Bottom of the lowest band, from local energies, in an orthorhombic lattice with space group Pma2

A particle in the infinite continuum has H = −∇² + V, where

V = −0.2 C₁ − 0.2 C₂ − 0.2 C₃ + 0.1 C₄
C₁ = cos z
C₂ = sin z
C₃ = cos y cos z
C₄ = sin x sin y

The coordinates are the phases bᵢ·r of the cell's reciprocal basis, so ∇² = ∂x² + 1.5∂y² + 0.5∂z², with energies in units of ħ²b₁²/2m. Reciprocal vectors G = (h, j, l) have integer entries, and |G|² = h² + 1.5j² + 0.5l². Bound the least energy E₀, which is measured from V's mean.

Bounds are rounded outwards (lower ones down, upper ones up). Percentages come from the printed numbers.

Term by term V ≥ −(0.2×1 + 0.2×1 + 0.2×1 + 0.1×1) = −0.7, and subdividing the cell proves V ≥ v = −0.474. To improve on E₀ ≥ −0.474, write H = (∇ + ∇S)†·(∇ + ∇S) + ε, with S real and periodic. Here ε = V + ∇²S − |∇S|² is the local energy of exp(−S). The first term is nonnegative and annihilates exp(−S), so min ε ≤ E₀ ≤ max ε (Barta).

Build S from C₁, C₂, C₃ and C₄. Each symmetrized wave C below has −∇²C = tC, so its coefficient in ∇Cᵢ·∇Cⱼ is that in CᵢCⱼ times (tᵢ + tⱼ − t)/2.

wave | t | size at most
C₁ | 0.5 | 1
C₂ | 0.5 | 1
C₃ | 2 | 1
C₄ | 2.5 | 1
C₅ = cos y | 1.5 | 1
C₆ = cos 2z | 2 | 1
C₇ = sin 2z | 2 | 1
C₈ = sin x sin y cos z | 3 | 1
C₉ = sin x sin y sin z | 3 | 1
C₁₀ = cos y cos 2z | 3.5 | 1
C₁₁ = cos y sin 2z | 3.5 | 1
C₁₂ = cos 2x | 4 | 1
C₁₃ = cos 2y | 6 | 1
C₁₄ = sin x sin 2y cos z | 7.5 | 1
C₁₅ = cos 2y cos 2z | 8 | 1
C₁₆ = cos 2x cos 2y | 10 | 1

C₁² = 1/2 + (1/2) C₆, so |∇C₁|² = 1/4 − (1/4) C₆
C₁C₂ = (1/2) C₇, so ∇C₁·∇C₂ = −(1/4) C₇
C₁C₃ = (1/2) C₅ + (1/2) C₁₀, so ∇C₁·∇C₃ = (1/4) C₅ − (1/4) C₁₀
C₁C₄ = C₈, so ∇C₁·∇C₄ = 0
C₂² = 1/2 − (1/2) C₆, so |∇C₂|² = 1/4 + (1/4) C₆
C₂C₃ = (1/2) C₁₁, so ∇C₂·∇C₃ = −(1/4) C₁₁
C₂C₄ = C₉, so ∇C₂·∇C₄ = 0
C₃² = 1/4 + (1/4) C₆ + (1/4) C₁₃ + (1/4) C₁₅, so |∇C₃|² = 1/2 + (1/4) C₆ − (1/4) C₁₃ − (1/2) C₁₅
C₃C₄ = (1/2) C₁₄, so ∇C₃·∇C₄ = −(3/4) C₁₄
C₄² = 1/4 − (1/4) C₁₂ − (1/4) C₁₃ + (1/4) C₁₆, so |∇C₄|² = 5/8 − (1/8) C₁₂ + (1/8) C₁₃ − (5/8) C₁₆

For S = s₁C₁ + s₂C₂ + s₃C₃ + s₄C₄, ε has mean −0.25 s₁² − 0.25 s₂² − 0.5 s₃² − 0.625 s₄², and its terms include C₁ times −0.2 − 0.5 s₁, C₂ times −0.2 − 0.5 s₂, C₃ times −0.2 − 2 s₃ and C₄ times 0.1 − 2.5 s₄.

The coefficients −0.4, −0.4, −0.1 and 0.04 would make ∇²S cancel V. Tuned for a term-by-term estimate, S = −0.4 C₁ − 0.39 C₂ − 0.1 C₃ + 0.04 C₄ gives
ε = −0.084025 − 0.005 C₂ − 0.02 C₅ − 0.000525 C₆ + 0.078 C₇ + 0.02 C₁₀ + 0.0195 C₁₁ + 0.0002 C₁₂ + 0.0023 C₁₃ − 0.006 C₁₄ + 0.005 C₁₅ + 0.001 C₁₆.
The waves add up to at most 0.15753 in size, so E₀ ≥ −0.2416.

Tuned for the true minimum, S = −0.25 C₁ − 0.27 C₂ − 0.098 C₃ + 0.039 C₄ gives
ε = −0.039602625 − 0.075 C₁ − 0.065 C₂ − 0.004 C₃ + 0.0025 C₄ − 0.01225 C₅ − 0.005001 C₆ + 0.03375 C₇ + 0.01225 C₁₀ + 0.01323 C₁₁ + 0.000190125 C₁₂ + 0.002210875 C₁₃ − 0.005733 C₁₄ + 0.004802 C₁₅ + 0.000950625 C₁₆.
At (π/2, 3π/2, 0), ε ≈ −0.1284, and subdivision proves −0.1294 ≤ ε ≤ 0.104 everywhere.

Since min ε is concave in S, it can be maximized numerically, and then proved by subdivision. The listed waves join S in order of their terms' sizes in the last ε above. The shortfall is measured from the upper end of −0.07736 ≤ E₀ ≤ −0.07735, which Ritz's method and a Schur complement give in 576 fully symmetric functions (the ground state is positive, so it has that symmetry).

waves in S | rounded coefficients of C₁, C₂, C₃, C₄ | E₀ ≥ | relative shortfall | time
C₁, C₂, C₃ and C₄ | −0.26, −0.28, −0.097, 0.038 | −0.1291 | 67% | 49 ms
+ C₇, C₁₁ | −0.32, −0.34, −0.10, 0.040 | −0.1065 | 38% | 67 ms
+ C₅, C₁₀, C₁₄ | −0.35, −0.34, −0.095, 0.040 | −0.0895 | 16% | 0.1 s
+ C₆, C₈, C₉, C₁₂, C₁₃, C₁₅, C₁₆ | −0.35, −0.34, −0.097, 0.040 | −0.0867 | 12% | 0.7 s
+ 16 more from the previous row's ε | −0.37, −0.37, −0.098, 0.040 | −0.0786 | 1.6% | 0.8 s

Add one wave to C₁, C₂, C₃ and C₄ and optimize again, for six of the twelve others. C₅ with a rounded coefficient of −0.016 gives E₀ ≥ −0.1143 (removing 29% of the shortfall), C₇ with 0.021 gives −0.1087 (39%), C₁₀ with 0.0063 gives −0.1259 (6.2%) and C₁₁ with 0.0089 gives −0.1212 (15%). C₆ and C₁₄ each remove little or nothing.

Second-order perturbation theory gives −0.2²×(1/2)/0.5 − 0.2²×(1/2)/0.5 − 0.2²×(1/4)/2 − 0.1²×(1/4)/2.5 ≈ −0.08600, which is provably too low, by about 11% of |E₀|.